Ground state of 28 particles with the image-screened repulsion 1/r − 1/√(r² + 1) in a 2D harmonic trap

28 identical classical particles move in 2 dimensions, each with the energy U = ρ²/2 at distance ρ from the centre. Each of the 378 pairs adds v = 1/r − 1/√(r² + 1), with r the straight-line distance. Enclose the lowest energy E₀ over all configurations.

Bounds are rounded outwards (lower ones down, upper ones up). Gaps come from the printed bounds.

The tangent in r² at r = 2 gives v ≥ 0.1239 − 0.017779r² (rounded outwards). As Σ_pairs r² ≤ 28 Σρ², each particle is left with U − 0.497812ρ² ≥ 0, and E₀ ≥ 46.8. A regular 28-gon at ρ = 1.99 has the distances 0.446, 0.886, 1.315, 1.727, 2.117, 2.481, 2.814, 3.112, 3.37, 3.586, 3.757, 3.88, 3.955, 3.98. Unrounded, they give v = 1.331, 0.3805, 0.1553, 0.07796, 0.04523, 0.02921, 0.02051, 0.01541, 0.01226, 0.01025, 0.008958, 0.008155, 0.007714, 0.007574, with U = 1.98005, so E₀ ≤ 114.5.

The best of 600 numerical descents (2 mirror lines), with its particles grouped by ρ, and with distances and energies from the unrounded positions:
particles | ρ | azimuths φ (°) | nearest r | ΣU | Σv within
4 | 0.53 to 0.57 | 64 154 244 334 | 0.779 | 0.606 | 2.456
10 | 1.23 to 1.39 | 11 46 82 118 154 191 226 262 298 334 | 0.8 to 0.83 | 8.689 | 6.327
14 | 2.12 to 2.27 | 0 25 52 77 104 129 154 180 205 232 257 284 309 334 | 0.88 to 0.94 | 33.246 | 5.938
Pairs between rows add 7.773 (1 with 2), 2.631 (1 with 3), 11.740 (2 with 3). The total, verified and rounded up, gives E₀ ≤ 79.406.

Let K(x, x′) = Σ_m K_m(ρ, ρ′) cos m(φ − φ′). If each K_m is a positive semidefinite form in a few functions of ρ, then Σ_ij K, with i = j included, is a sum of squares. Subtracting it and sharing the one-body terms among the pairs gives E₀ ≥ 378 min [v − 2K(x, x′) + W(x) + W(x′)] with W = [U − K(x, x)]/27. With functions adapted to the trial configuration above, a semidefinite program picks K at sampled positions, and the minimum is then bounded rigorously on small cells, and far out by the growth of U. Its dual, the relaxed optimum, is a pair distribution that no configuration need have. The table gives its (uncertified) particle count and mean ρ in zones cut midway between the rows above. Gaps are relative to 28a|v′(a)| = 23.8, with a = 0.854 the median nearest distance.
functions for m = 0, 1, … | relaxed optimum | lower bound | gap | seconds
4 2 2 1 1 | 4.55 at 0.57, 16.68 at 1.46, 6.77 at 2.14 | 66.2 | 55% | 8.3
5 3 3 2 2 1 1 1 | 4.62 at 0.65, 6.78 at 1.17, 16.6 at 1.98 | 73.65 | 24% | 9.4
6 5 4 4 3 3 3 2 2 1 1 1 | 3.36 at 0.51, 10.24 at 1.23, 14.4 at 2.13 | 78.29 | 4.7% | 12
8 7 6 6 6 5 5 4 4 3 3 2 2 2 1 1 1 1 | 4.75 at 0.6, 9.67 at 1.36, 13.58 at 2.19 | 79.235 | 0.72% | 20
11 9 9 8 8 8 7 7 6 6 5 5 4 4 4 3 3 3 2 2 2 1 1 1 | 4.19 at 0.57, 9.99 at 1.33, 13.82 at 2.18 | 79.295 | 0.47% | 50

A harmonic costs nothing on a thin ring where its own sum vanishes. On the trial's largest row, the unrounded angles give Σ_ij cos m(φ − φ′) = 0, 0.01, 0, 0.0001, 0, 0.02, 0, 0.03, 0, 0.0001, 0, 0.23, 0, 195.16 for m = 1 to 14. Of the best kernel's gap of 0.111 (with shares from unrounded values), 14% is the trial's Σ_ij K. Passing from sampled positions to whole cells loses 68%, and the rest is pairs above the minimum.

The number n of particles with ρ < 1.75 is 14 in the trial and 14.18 in the best kernel's relaxed optimum. Once n is fixed, pairs with two, one or no particles there can have separate minima. For n = 14 a new kernel gives 91 × 0.209352 + 196 × 0.209804 + 91 × 0.21032 ≥ 79.311. One more kernel is made for n = 0 to 13 together and one for n = 15 to 28 together (137 s in all), and each n takes the best bound from any kernel, the earlier ones included:
n | E, at least
0 to 11 | 79.429
12 | 79.380
13 | 79.330
14 | 79.311
15 | 79.329
16 | 79.358
17 | 79.388
18 to 28 | 79.417
Bounds above 79.406 rule out all but n = 12 to 17 for a ground state. In all, 79.311 ≤ E₀ ≤ 79.406, a gap of 0.40% against the tangent's 137%.